Quantum Max Cut on an icosahedron

On 12 qubits, hᵢⱼ = (1 − SWAPᵢⱼ)/2 projects on a singlet. Bound the top eigenvalue λ of Σ hᵢⱼ over the 30 edges 1–2, 1–3, 1–6, 1–10, 1–12, 2–3, 2–4, 2–9, 2–10, 3–4, 3–5, 3–6, 4–5, 4–8, 4–9, 5–6, 5–7, 5–8, 6–7, 6–12, 7–8, 7–11, 7–12, 8–9, 8–11, 9–10, 9–11, 10–11, 10–12, 11–12.

Bounds are rounded outwards (lower ones down, upper ones up). Percentages come from the printed bounds, and the share of λ that the matching achieves is rounded down.

Any state's score bounds λ from below. A maximum cut, {1,4,5,9,11,12} | {2,3,6,7,8,10}, misses 1–12, 2–3, 2–10, 3–6, 4–5, 4–9, 6–7, 7–8, 9–11, 11–12, and scores 20/2 as a product state. Singlets on the matching 1–6, 2–9, 3–5, 4–8, 7–11, 10–12 leave 1/4 on the other edges, and score 6 + 24/4 = 12.

From above, a star of d edges has Σh ≤ (d+1)/2, so the positive parts of 2⟨h⟩ − 1 form a fractional matching. Its dual, yᵢ + yⱼ ≥ 1 with y = 1/2 on every vertex, gives λ ≤ (30 + 6)/2 = 18.

Squares of Hermitian operators are nonnegative, and expand by h² = h and {hᵢⱼ, hᵢₖ} = (hᵢⱼ + hᵢₖ − hⱼₖ)/2. Images are under the 120 symmetries generated by (1 2)(4 6)(7 8)(9 12), (3 10)(4 9)(5 11)(6 12) and (2 3)(5 9)(6 10)(7 11).
  (3 − 2(h₁,₂ + h₁,₃ + h₂,₃))² = 9 − 6(h₁,₂ + h₁,₃ + h₂,₃), weight 1, 20 images
The weighted sum is ≥ 0, with constant 20×9 = 180. Each coefficient of −h should reach 12:
  30 edges like 1–2: 2×6 = 12
So λ ≤ 180/12 = 15.

Diagonalization certifies 13.6878 ≤ λ ≤ 13.6879. Measured from the lower end, the stars are 32% off and these squares 9.6%. At level k of a hierarchy, a semidefinite program finds the best sum of squares of degree-k polynomials in Paulis or swaps:
  Pauli level 1 (3 moments): λ ≤ 17.5624, 28% off
  swap level 1 (27 moments): λ ≤ 14.0101, 2.4% off
  Pauli level 2 (27 moments, 0.1 s): λ ≤ 13.9145, 1.7% off

Uncertified ⟨h⟩ at swap level 1 (in brackets, the top eigenstate), for one edge of each symmetry class: 0.47 (0.46) on 1–2.

Total spin 6 scores 0. For each lower total spin S, the top eigenvalue, and its bound from swap level 1 with ⟨hS²⟩ = S(S+1)⟨h⟩ imposed:
  S = 5, irrep [11,1], dimension 12 − 1 = 11: x/2 ≈ 3.618, where x² − 10x + 20 = 0; bound 3.970
  S = 4, irrep [10,2], dimension 66 − 12 = 54: 6.834; bound 7.339
  S = 3, irrep [9,3], dimension 220 − 66 = 154: 9.467; bound 10.008
  S = 2, irrep [8,4], dimension 495 − 220 = 275: 11.420; bound 12.009
  S = 1, irrep [7,5], dimension 792 − 495 = 297: 12.788; bound 13.343
  S = 0, irrep [6,6], dimension 924 − 792 = 132: 13.688; bound 14.011
Only S = 0 has a bound reaching λ.

By the printed squares alone, the matching achieves 12/15 ≥ 80.0% of λ.